Ising network of six spins with a uniform cavity mode

With Pauli matrices X, Y, Z, and no cut-off on the quanta, whose energy is the unit,
H = h + a†a + gV(a + a†), g = 0.2,
h = 0.25(X₁ + X₂ + X₃ + X₄ + X₅ + X₆) + 0.5(Z₁Z₂ + Z₂Z₃ + Z₂Z₄ + Z₂Z₆ + Z₃Z₄ + Z₄Z₅ + Z₅Z₆),
V = Z₁ + Z₂ + Z₃ + Z₄ + Z₅ + Z₆.
Enclose the lowest energy E.

Bounds are rounded outwards (lower ones down, upper ones up). Gaps come from the printed numbers.

h has the lowest level −2.9445. With |A|² = A†A, dropping |a + gV|² leaves h − 0.04V² ≥ −3.045, where
V² = 6 + 2(Z₁Z₂ + Z₁Z₃ + Z₁Z₄ + Z₁Z₅ + Z₁Z₆ + Z₂Z₃ + Z₂Z₄ + Z₂Z₅ + Z₂Z₆ + Z₃Z₄ + Z₃Z₅ + Z₃Z₆ + Z₄Z₅ + Z₄Z₆ + Z₅Z₆).
The bound ignores the commutators
C = [h, V] = −0.5i(Y₁ + Y₂ + Y₃ + Y₄ + Y₅ + Y₆),
D = [V, C] = −X₁ − X₂ − X₃ − X₄ − X₅ − X₆,
C†C = 1.5 + 0.5(Y₁Y₂ + Y₁Y₃ + Y₁Y₄ + Y₁Y₅ + Y₁Y₆ + Y₂Y₃ + Y₂Y₄ + Y₂Y₅ + Y₂Y₆ + Y₃Y₄ + Y₃Y₅ + Y₃Y₆ + Y₄Y₅ + Y₄Y₆ + Y₅Y₆).

Eigenstates have ⟨[H, Va]⟩ = ⟨(C − V)a − gV²⟩ = 0. Adding cg times this and its adjoint turns the square into |a + g(1 − c)V − gcC|², and leaves h − g²[(1 + c²)V² − c(1 − c)D + c²C†C]. Its lowest level, a lower bound on E for any c, is at least −3.038 at c = 0.1, −3.036 at 0.15, −3.036 at 0.2, −3.037 at 0.25 and −3.040 at 0.3 (near the best of eleven values tried, 20 ms in all). For c = 0.2 the operator is
h − 0.0416V² + 0.0064D − 0.0016C†C = −0.252 + 0.2436(X₁ + X₂ + X₃ + X₄ + X₅ + X₆) − 0.0008(Y₁Y₂ + Y₁Y₃ + Y₁Y₄ + Y₁Y₅ + Y₁Y₆ + Y₂Y₃ + Y₂Y₄ + Y₂Y₅ + Y₂Y₆ + Y₃Y₄ + Y₃Y₅ + Y₃Y₆ + Y₄Y₅ + Y₄Y₆ + Y₅Y₆) + 0.4168(Z₁Z₂ + Z₂Z₃ + Z₂Z₄ + Z₂Z₆ + Z₃Z₄ + Z₄Z₅ + Z₅Z₆) − 0.0832(Z₁Z₃ + Z₁Z₄ + Z₁Z₅ + Z₁Z₆ + Z₂Z₅ + Z₃Z₅ + Z₃Z₆ + Z₄Z₆).

The adiabatic bound works with the coordinate q = (a + a†)/2 instead. The zero-point energy of an oscillator of frequency κ gives a†a ≥ (1 − κ²)q² − (1 − κ)/2, and what is left can be minimized at each q. The lowest level of h + 0.4qV is concave in q, so it lies above its chords, and its slope is at most 2.4 in size. At q = 0, ±0.2, …, ±1.4 it is at least −2.945, −3.024, −3.132, −3.257, −3.394, −3.539, −3.69, −3.848. With κ = 0.65 the worst piece is −2.882 − 0.625q + 0.5775q² − 0.175, at q ≈ 0.541, so E ≥ −3.227. A finer and wider grid gives −3.225 at κ = 0.7, and a coherent state at q = 0.25 gives E ≤ −2.986.

Ritz gives −3.0111 with 1 quantum, −3.01935 with 2 and −3.0200804 with 4. From below, E ≥ x if every 64×64 pivot Fₙ = h + n − x − (n + 1)g²VFₙ₊₁⁻¹V is positive, where a completed square shows Fₙ ≥ n/2 for large n. With that and Ritz at 17 quanta, E is in [−3.0200832, −3.0200831] (90 ms). Relative to the shift from h's level (≈ 0.0756) the gaps are 33% (square), 21% (commutator) and 271% (adiabatic).

uncertified means | h | V² | D | C†C
lowest level at c = 0 | −2.93 | 2.80 | 2.64 | 1.69
at c = 0.2 | −2.93 | 2.83 | 2.59 | 1.68
Ritz state, with ⟨a†a⟩ ≈ 0.076 | −2.92 | 2.80 | 2.50 | 1.74

As g varies, with the lower bounds on the left:
g | square | commutator (c) | adiabatic (κ) | E | coherent state
0.05 | −2.951 | −2.950 (0.2) | −2.990 (0.94) | [−2.949, −2.948] | −2.944
0.1 | −2.968 | −2.965 (0.2) | −3.054 (0.88) | [−2.962, −2.961] | −2.948
0.15 | −2.999 | −2.993 (0.2) | −3.133 (0.8) | [−2.984, −2.983] | −2.960
0.2 | −3.045 | −3.036 (0.2) | −3.225 (0.7) | [−3.021, −3.020] | −2.986
0.3 | −3.206 | −3.187 (0.15) | −3.460 (0.45) | [−3.154, −3.153] | −3.107
0.4 | −3.584 | −3.560 (0.1) | −3.811 (0.2) | [−3.476, −3.475] | −3.373